Ground-state bootstrap of an anharmonic well in a magnetic field

A spinless particle of unit mass and charge moves in ℝ², with ħ = 1, in a uniform field B = 2 across the plane. H = ½(p − A)² + V, with A = ½B(−y, x) and
  V = 2(x² + y²) + 0.5(x² + y²)² + 0.5x²y² + x.
Bound the ground energy E₀ on both sides.

Bounds, including those on V and trial energies, are rounded outwards (lower ones down, upper ones up). Widths, growth factors and percentages come from the printed numbers, and keep two significant digits.

Expanded,
  H = 0.5p_x² + 0.5p_y² − xp_y + yp_x + 0.5x⁴ + 1.5x²y² + 0.5y⁴ + 2.5x² + 2.5y² + x.
Means are averaged over the symmetry y → −y with complex conjugation. The equations of motion are
  i[H, x] = p_x + y
  i[H, y] = p_y − x
  i[H, p_x] = p_y − 2x³ − 3xy² − 5x − 1
  i[H, p_y] = −p_x − 3x²y − 2y³ − 5y
and stationarity gives
  O = y: ⟨p_y⟩ − ⟨x⟩ = 0
  O = p_x: ⟨p_y⟩ − 2⟨x³⟩ − 3⟨xy²⟩ − 5⟨x⟩ − 1 = 0
  O = xy: ⟨xp_y⟩ + ⟨yp_x⟩ − ⟨x²⟩ + ⟨y²⟩ = 0
  O = xp_x: ⟨p_x²⟩ + ⟨xp_y⟩ + ⟨yp_x⟩ − 2⟨x⁴⟩ − 3⟨x²y²⟩ − 5⟨x²⟩ − ⟨x⟩ = 0
  O = yp_y: ⟨p_y²⟩ − ⟨xp_y⟩ − ⟨yp_x⟩ − 3⟨x²y²⟩ − 2⟨y⁴⟩ − 5⟨y²⟩ = 0
No operator lowers the ground energy, so ⟨O†[H, O]⟩ ≥ 0:
  O = x − iy: −⟨xp_y⟩ + ⟨yp_x⟩ + ⟨x²⟩ + ⟨y²⟩ + 1 ≥ 0
  O = p_x + ip_y: −⟨p_x²⟩ − ⟨p_y²⟩ + 2⟨x³p_y⟩ − 3⟨x²yp_x⟩ + 3⟨xy²p_y⟩ − 2⟨y³p_x⟩ + 5⟨xp_y⟩ − 5⟨yp_x⟩ + ⟨p_y⟩ + 4.5⟨x²⟩ + 4.5⟨y²⟩ + 5 ≥ 0
  O = p_x − ip_y: ⟨p_x²⟩ + ⟨p_y²⟩ − 2⟨x³p_y⟩ + 3⟨x²yp_x⟩ − 3⟨xy²p_y⟩ + 2⟨y³p_x⟩ − 5⟨xp_y⟩ + 5⟨yp_x⟩ − ⟨p_y⟩ + 4.5⟨x²⟩ + 4.5⟨y²⟩ + 5 ≥ 0
  O = p_x − ix: −⟨p_x²⟩ + ⟨xp_y⟩ − ⟨yp_x⟩ − 2⟨x⁴⟩ − 3⟨x²y²⟩ − 2⟨x²⟩ + 1.5⟨y²⟩ − ⟨x⟩ + 3 ≥ 0
  O = p_y − iy: −⟨p_y²⟩ + ⟨xp_y⟩ − ⟨yp_x⟩ − 3⟨x²y²⟩ − 2⟨y⁴⟩ + 1.5⟨x²⟩ − 2⟨y²⟩ + 3 ≥ 0
Products of x and p are Weyl-ordered.

The lowest Landau level and V ≥ −0.124, which a sum of squares proves, give E₀ ≥ 0.876. With mixed moments, H equals 2.23 + v†Gv, where the positive pivots of G's Gaussian elimination show that it is a sum of squares:
  v = (p_y, ip_x, y², ixy, x², iy, x, 1), G = [0.5, −0.2052, 0, 0.0353, 0, −1.207, −0.5, 0; −0.2052, 0.5, −0.0687, 0, −0.0692, 0.5, 1.198, 0.1985; 0, −0.0687, 0.5, −0.0024, 0.4828, −0.0008, −0.0047, −0.2166; 0.0353, 0, −0.0024, 0.5344, −0.0024, 0.0047, −0.0007, 0.00693; 0, −0.0692, 0.4828, −0.0024, 0.5, −0.0008, 0, −0.2163; −1.207, 0.5, −0.0008, 0.0047, −0.0008, 2.9332, 1.218, 0.0023; −0.5, 1.198, −0.0047, −0.0007, 0, 1.218, 2.9326, 0.41315; 0, 0.1985, −0.2166, 0.00693, −0.2163, 0.0023, 0.41315, 0.175], pivots ≈ 0.50, 0.42, 0.49, 0.53, 0.034, 0.0043, 0.0061, 0.0098
So E₀ ≥ 2.23.

By themselves, squares O†O with O above weight 2 add nothing, since their leading terms can't cancel. They count in the rows that impose both ⟨O†O⟩ ≥ 0 and ⟨O†[H, O]⟩ ≥ 0. The weights are 1 for x and y and 2 for each momentum. The table has the least and greatest ⟨H⟩ that the constraints allow, for all O up to a weight, from exactly checked semidefinite duals. The width between them is relative to E₀ − min V ≈ 2.46.

constraints | free moments | lower | upper | width | seconds
squares only | 16 | 2.243 | none | — | 0.02
both, weight 2 | 13 | 2.243 | 2.47 | 0.092 | 0.04
both, weight 3 | 27 | 2.33760 | 2.3411 | 0.0014 | 0.09
both, weight 4 | 43 | 2.33777673 | 2.3377820 | 2.1×10⁻⁶ | 0.4
both, weight 5 | 70 | 2.33777696 | 2.33777697 | 4.1×10⁻⁹ | 2

A trial state with 46 oscillator states a mode gives E₀ ≤ 2.33777697. With constraints left out at weight 3, each bound's distance from the opposite end of the best interval, [2.33777696, 2.33777697], grows by the factor in brackets:

restriction | lower | upper
momenta appear in no product | 2.3354 (×13) | 2.47 (×40)
no O above weight 2 mixes variables | 2.320 (×100) | 2.361 (×7.0)
⟨O†[H, O]⟩ ≥ 0 only to weight 2, stationarity kept | 2.243 (×540) | 2.47 (×40)
⟨O†O⟩ only to weight 2 | 2.243 (×540) | 2.47 (×40)

With ⟨H⟩ at most the trial state's energy, the constraints bound other means, beside uncertified values.

mean of | certified at weight 3 | an optimum with squares only
L = xp_y − yp_x | [0.03052, 0.03085] | 0.029
x² + y² | [0.41426, 0.41461] | 0.44
x | [−0.17512, −0.17456] | −0.17
x² − y² | [0.02912, 0.02963] | 0.027
(x² + y²)² | [0.3310, 0.3322] | 0.22

The trial states (x + iy)ᵐ exp(−(x² + y²)/4v) have energies
  m = 0: 0.25/v + 5v + 4.5v² ≤ 2.429 at v = 0.19
  m = 1: 0.5/v − 1 + 10v + 13.5v² ≤ 4.016 at v = 0.18
At B = 0, weight 3 and a trial state put the ground energy in [2.13881, 2.13911], so the diamagnetic shift is in [0.198666, 0.198967]. Keeping the zero-field state adds B²⟨x² + y²⟩/8 ≈ 0.2207, which is 11% above the shift's upper bound. In other fields, at weight 3:

B | E₀ | ⟨xp_y − yp_x⟩
1 | [2.1898, 2.1944] | [0.0141, 0.0161]
3 | [2.5682, 2.5707] | [0.0474, 0.0489]
4 | [2.8644, 2.8661] | [0.0664, 0.0676]